Free energy of the spin-½ Kitaev model on the martini lattice at T = 2

The infinite martini lattice has sites A, B, C and D in each cell (x,y). With a bare letter meaning cell 0, the bonds of type 1 are the translates of A–B and C–D; those of type 2 are the translates of A–C and B–D(−1,0); those of type 3 are the translates of A–D(0,−1) and B–C. Each site has Pauli matrices X, Y, Z, and H is the sum of XᵢXⱼ over bonds of type 1, YᵢYⱼ over bonds of type 2 and ZᵢZⱼ over bonds of type 3. Bound f = −T ln tr e^(−H/T) per site.

Bounds are rounded outwards (lower ones down, upper ones up). Gaps and their scale Δ come from the printed numbers, and Δ is rounded up.

Cover the lattice with copies of a tile of N sites. The product of their Gibbs states gives Nf ≤ −T ln tr e^(−H_tile/T) + ⟨cut bonds⟩ (Gibbs–Bogoliubov). For a lower bound, put bonds related by H's symmetries in one class, and divide each coupling in the tile by the share of its class that the tiles keep. H is then the mean of that tiling's symmetric images, and as f is concave in H, Nf is at least the scaled tile's free energy.

The tile 1 = A, 2 = B, 3 = C, 4 = D has these levels.
even number of ↓: −√6 (×2), −√2 (×2), √2 (×2), √6 (×2)
odd number of ↓: −√6 (×2), −√2 (×2), √2 (×2), √6 (×2)
The trace is 4e^(1.2247) + 4e^(0.7071) + 4e^(−0.707) + 4e^(−1.225) ≈ 24.87, and the cut bonds average zero, so f ≤ −1.6068. Scaling 3–4 by 3 makes the trace 4e^(2.121320) + 4e^(1.22474) + 4e^(−1.2247) + 4e^(−2.1213) ≈ 48.637, so f ≥ −1.9422.

These are the bounds from the most compact tiles found, with times that leave out that search.
N | bonds kept | f ≥ | f ≤ | time
4 | 4 of 6 | −1.9422 | −1.6068 | 0.01 s
8 | 9 of 12 | −1.8280 | −1.6317 | 0.03 s

Now order the sites by y, then x, then letter. Give each a shield, a few earlier sites, and let h be its bonds to earlier sites. By strong subadditivity, f is at least the mean over sites of ⟨h⟩ − T[S(site and shield) − S(shield)]. Each term alone is at least −T ln λmax(R), where R is e^(−h/T) traced over the site.
A has the earlier neighbour D(0,−1), and R = 2.255. Its shield then grows by D(−1,0), D(1,−1), D(2,−1), D(3,−1).
B has the earlier neighbours A, D(−1,0), and R = 2.521. Its shield then grows by D(1,−1), D(2,−1), D(3,−1).
C has the earlier neighbours B, A, and R = 2.521. Its shield then grows by D(1,−1), D(−1,0), D(2,−1).
D has the earlier neighbour C, and R = 2.255. Its shield then grows by D(1,−1), D(−1,0), D(2,−1), D(3,−1).
So −(1/2) ln(2.255 × 2.521 × 2.521 × 2.255) gives f ≥ −1.74. The Markov entropy decomposition instead minimizes that mean over density matrices that agree wherever their images under H's symmetries overlap, with shields grown to k sites. Its gap to the best tiling's f ≤ −1.6317 is given relative to Δ = 0.340, the most that the best lower bound lets f lie below −T ln 2.
k | unknown averages | f ≥ | gap/Δ | time
1 | 7 | −1.7308 | 29% | 0.1 s
2 | 12 | −1.7308 | 29% | 0.1 s
3 | 69 | −1.7308 | 29% | 0.2 s
4 | 336 | −1.7262 | 28% | 0.7 s
5 | 1683 | −1.7262 | 28% | 8 s

These are some uncertified averages in the density matrices that attain those bounds.
average | k = 1 | k = 2 | k = 5
⟨XX⟩ on A, B | −0.397 | −0.397 | −0.385
⟨XX⟩ on C, D | −0.453 | −0.453 | −0.441

For comparison, the high-temperature series −T ln 2 − (3/4)T⁻¹ + (5/8)T⁻³ is no bound. It is set beside the bounds on f here.
T | k = 3 ≥ | tiles ≤ | series
8 | −5.639 | −5.614 | −5.638
4 | −2.956 | −2.907 | −2.950
2 | −1.731 | −1.631 | −1.683
1 | −1.272 | −1.074 | −0.818
1/2 | −1.146 | −0.839 | 3.153